Sturmian bounds for HeH₅⁶⁺ as a piece of the face-centred cubic lattice

Nuclei 1–6, of charges 2, 1, 1, 1, 1, 1, are fixed at (0,1,0), (1,0,0), (1,2,0), (2,1,0), (2,2,1) and (3,3,1), in units of 0.6/√2. An electron in ℝ³, at distances r₁, …, r₆ from them, has H = −½Δ − 2/r₁ − 1/r₂ − … − 1/r₆ in atomic units. We enclose its ground energy E.

Bounds are rounded outwards (lower ones down, upper ones up), and the ratios Mv/v up for E's lower bound and down for its upper one. Gaps and percentages of −E come from the printed bounds.

The point group is C₁, and no two sites are equivalent. The table gives the distances Rᵢⱼ, the potential of the other charges Zⱼ, and ⟨H⟩ (rounded up) in each nucleus's own 1s orbital. Distances, overlaps and matrices are shown rounded, but used unrounded.
site | to 1 | to 2 | to 3 | to 4 | to 5 | to 6 | Σ Zⱼ/Rᵢⱼ | 1s energy
1 | 0 | 0.6 | 0.6 | 0.849 | 1.04 | 1.59 | 6.10 | −7.28
2 | 0.6 | 0 | 0.849 | 0.6 | 1.04 | 1.59 | 7.77 | −5.14
3 | 0.6 | 0.849 | 0 | 0.6 | 0.6 | 1.04 | 8.81 | −5.45
4 | 0.849 | 0.6 | 0.6 | 0 | 0.6 | 1.04 | 8.32 | −5.36
5 | 1.04 | 1.04 | 0.6 | 0.6 | 0 | 0.6 | 7.89 | −5.24
6 | 1.59 | 1.59 | 1.04 | 1.04 | 0.6 | 0 | 5.48 | −4.48
Site 1 gives E ≤ −7.28, and merging all 7 units of charge gives E ≥ −24.5.

In the inner product of −½Δ + k²/2, k/rᵢ = Σₙ Pᵢₙ/n, where Pᵢₙ projects on the n² Sturmians of shell n about site i (hydrogen orbitals, all with exponent k). So H ≥ −k²/2 exactly when K = Σ ZᵢPᵢₙ/n is at most k (Birman–Schwinger). Past shell N, replacing 1/n by 1/(N+1) raises K and gives a lower bound on E, while replacing it by 0 gives an upper bound. As Σₙ Pᵢₙ = 1, either leaves a finite matrix.

For N = 1, K ≤ 3.5 + ½Σ ZᵢPᵢ₁, and that sum's nonzero eigenvalues are those of Mᵢⱼ = S(Rᵢⱼ)Zⱼ, with the overlap S(R) = (1+kR)e^(−kR). For a positive v, the top one lies between the least and greatest (Mv)ᵢ/vᵢ (Collatz–Wielandt). At k = 4.7, S(0.6) = 0.228, S(0.849) = 0.092, S(1.04) = 0.045 and S(1.59) = 0.0049. Here are M and a v:
M | 1 | 2 | 3 | 4 | 5 | 6 | v | Mv/v
1 | 2 | 0.228 | 0.228 | 0.092 | 0.045 | 0.005 | 4 | 2.355
2 | 0.455 | 1 | 0.092 | 0.228 | 0.045 | 0.005 | 2 | 2.325
3 | 0.455 | 0.092 | 1 | 0.228 | 0.228 | 0.045 | 3 | 1.988
4 | 0.185 | 0.228 | 0.228 | 1 | 0.228 | 0.045 | 2 | 2.190
5 | 0.089 | 0.045 | 0.228 | 0.228 | 1 | 0.228 | 2 | 1.906
6 | 0.010 | 0.005 | 0.045 | 0.045 | 0.228 | 1 | 1 | 1.727
So K ≤ 3.5 + 2.355/2 ≤ 4.7, and E ≥ −11.045.
For the upper bound, K ≥ Σ ZᵢPᵢ₁. At k = 3, S(0.6) = 0.463, S(0.849) = 0.278, S(1.04) = 0.182 and S(1.59) = 0.049. Here are M and a v:
M | 1 | 2 | 3 | 4 | 5 | 6 | v | Mv/v
1 | 2 | 0.463 | 0.463 | 0.278 | 0.182 | 0.049 | 4 | 3.006
2 | 0.926 | 1 | 0.278 | 0.463 | 0.182 | 0.049 | 3 | 3.113
3 | 0.926 | 0.278 | 1 | 0.463 | 0.463 | 0.182 | 3 | 3.344
4 | 0.556 | 0.463 | 0.463 | 1 | 0.463 | 0.182 | 3 | 3.036
5 | 0.364 | 0.182 | 0.463 | 0.463 | 1 | 0.463 | 2 | 3.622
6 | 0.098 | 0.049 | 0.182 | 0.182 | 0.463 | 1 | 1 | 3.560
So K reaches 3.006 ≥ 3, and E ≤ −4.5.

More shells, with k tuned, give these bounds in interval arithmetic.
N | functions | tail 7/(N+1) | lower | upper | gap/(−E) | time
1 | 6 | 7/2 | −10.8 | −4.7 | 71% | 40 ms
2 | 30 | 7/3 | −8.96 | −7.15 | 21% | 30 ms
3 | 84 | 7/4 | −8.67 | −8.11 | 6.6% | 40 ms
4 | 180 | 7/5 | −8.60 | −8.39 | 2.5% | 60 ms
6 | 546 | 1 | −8.559 | −8.509 | 0.59% | 0.3 s
8 | 1224 | 7/9 | −8.551 | −8.529 | 0.26% | 1.3 s
9 | 1710 | 7/10 | −8.549 | −8.533 | 0.19% | 2.2 s
From N = 6 to 9 the gap falls like N^−2.8. The upper bound passes site 1's −7.28 by N = 3. An uncertified Ritz calculation in 303 Gaussians gives −8.543.

A cut only misprices the weight beyond it. Here, uncertified, are the N = 9 trial state's weights ⟨Pᵢₙ⟩ in percent, the Gaussians' ⟨1/rᵢ⟩ = −∂E/∂Zᵢ, and the same derivative of the N = 2 lower bound.
site | n=1 | 2 | 3 | 4 | 5 | n>5 | ⟨1/rᵢ⟩ | at N=2
1 | 46.6 | 36.9 | 13.3 | 2.0 | 0.6 | 0.6 | 1.99 | 2.44
2 | 27.1 | 47.3 | 20.7 | 2.6 | 1.0 | 1.3 | 1.65 | 1.81
3 | 43.2 | 45.0 | 8.8 | 1.5 | 0.5 | 1.0 | 1.95 | 2.01
4 | 33.1 | 46.0 | 15.7 | 2.4 | 1.1 | 1.7 | 1.75 | 1.78
5 | 20.4 | 39.1 | 28.5 | 7.0 | 2.2 | 2.8 | 1.46 | 1.50
6 | 2.5 | 13.5 | 30.5 | 29.6 | 12.9 | 11.0 | 0.867 | 1.12
So ⟨−½Δ⟩ ≈ −8.543 + 2×1.99 + 1.65 + 1.95 + 1.75 + 1.46 + 0.867 ≈ 3.1. Cutting only some sites from 6 shells to 2 drops the lower bound from −8.559 to −8.757 for {6} (2.3% of −E), −8.607 for {5} (0.56%), −8.584 for {4} (0.29%), −8.583 for {1} (0.28%), −8.580 for {2} (0.25%) and −8.574 for {3} (0.18%).

Taking one nucleus away, with the others fixed, releases its repulsion less the rise in E:
removed | N | new E | repulsion lost | net energy released
1 | 8 | [−5.5289, −5.5229] | [12.208, 12.209] | [9.181, 9.205]
2 | 8 | [−7.044, −7.026] | [7.770, 7.771] | [6.247, 6.282]
3 | 8 | [−6.769, −6.746] | [8.807, 8.808] | [7.004, 7.044]
4 | 8 | [−6.952, −6.926] | [8.319, 8.320] | [6.696, 6.739]
5 | 8 | [−7.223, −7.199] | [7.886, 7.887] | [6.536, 6.577]
6 | 8 | [−7.720, −7.705] | [5.480, 5.481] | [4.636, 4.668]
Losing nucleus 1 provably releases most among these.